A particle in a wavy disc with the harmonics 5 and 6

A hard wall follows (ρ cos t, ρ sin t), with ρ = 1 + 0.05 cos 5t + 0.05 cos 6t. Bound the lowest eigenvalue λ of the continuum −∇² inside.

Bounds, including those on the sums u and v, are rounded outwards (lower ones down, upper ones up). Percentages come from the printed bounds.

The area is 1.0025π, so Faber–Krahn gives λ ≥ 5.768. In polar coordinates, these two sums solve −∇²ψ = k²ψ exactly, for k = 2.39 and 2.48:

u = J₀(2.39r) + 3.9 J₅(2.39r) cos 5θ + 19 J₆(2.39r) cos 6θ
v = J₀(2.48r) − 0.06 J₁(2.48r) cos θ − 0.06 J₄(2.48r) cos 4θ + 2.9 J₅(2.48r) cos 5θ + 14 J₆(2.48r) cos 6θ

Along the part of the wall that symmetry doesn't repeat, with each term rounded to three decimals and left out if that gives zero:

t | r | u on the wall | v on the wall
0° | 1.100 | −0.110 + 0.095 + 0.106 = 0.091 | −0.155 − 0.026 − 0.006 + 0.083 + 0.096 = −0.008
15° | 1.013 | −0.008 + 0.017 = 0.009 | −0.054 − 0.029 − 0.002 + 0.015 = −0.070
30° | 0.907 | 0.129 − 0.034 − 0.036 = 0.059 | 0.084 − 0.029 + 0.002 − 0.030 − 0.033 = −0.006
45° | 0.965 | 0.053 − 0.037 = 0.016 | 0.007 − 0.022 + 0.004 − 0.033 = −0.044
60° | 1.075 | −0.082 + 0.043 + 0.093 = 0.054 | −0.127 − 0.014 + 0.003 + 0.038 + 0.084 = −0.016
75° | 1.048 | −0.051 + 0.074 = 0.023 | −0.097 − 0.007 − 0.003 + 0.065 = −0.042
90° | 0.950 | 0.072 − 0.047 = 0.025 | 0.026 − 0.004 − 0.043 = −0.021
105° | 0.952 | 0.069 − 0.048 = 0.021 | 0.023 + 0.008 − 0.002 − 0.042 = −0.013
120° | 1.025 | −0.023 − 0.035 + 0.072 = 0.014 | −0.069 + 0.015 + 0.002 − 0.030 + 0.065 = −0.017
135° | 1.035 | −0.036 + 0.051 = 0.015 | −0.081 + 0.020 + 0.005 + 0.045 = −0.011
150° | 0.993 | 0.016 + 0.052 − 0.060 = 0.008 | −0.030 + 0.026 + 0.002 + 0.046 − 0.054 = −0.010
165° | 0.987 | 0.024 − 0.015 = 0.009 | −0.022 + 0.030 − 0.002 − 0.013 = −0.007
180° | 1.000 | 0.008 − 0.062 + 0.062 = 0.008 | −0.038 + 0.030 − 0.004 − 0.055 + 0.057 = −0.010

A fine grid with a bound on the second derivative proves u ≥ 0.0072 and v ≤ −0.0026 on the whole wall. As v(0) = 1, a nodal domain of v lies inside, so λ ≤ 2.48² = 6.1504. If u were negative somewhere inside, that nodal domain would have the level 2.39², and so by Faber–Krahn an area of at least 1.012π. The area 1.0025π is too small. So u is positive, and by Barta λ ≥ 2.39² = 5.7121, which falls short of the first bound. Linear programs for the coefficients, which must leave a margin for the gaps in the grid, give:

highest order | lower | upper | gap/upper | time
0 | 4.77 | 7.08 | 33% | 0.2 s
1 | 5.07 | 6.69 | 24% | 0.4 s
2 | 5.08 | 6.59 | 23% | 0.4 s
4 | 5.11 | 6.57 | 22% | 0.6 s
7 | 5.78 | 6.10 | 5.2% | 0.8 s
11 | 5.84 | 6.03 | 3.2% | 1.0 s
17 | 5.911 | 5.968 | 0.96% | 1.5 s

The best lower bound, 5.911, beats Faber–Krahn by 2.5%.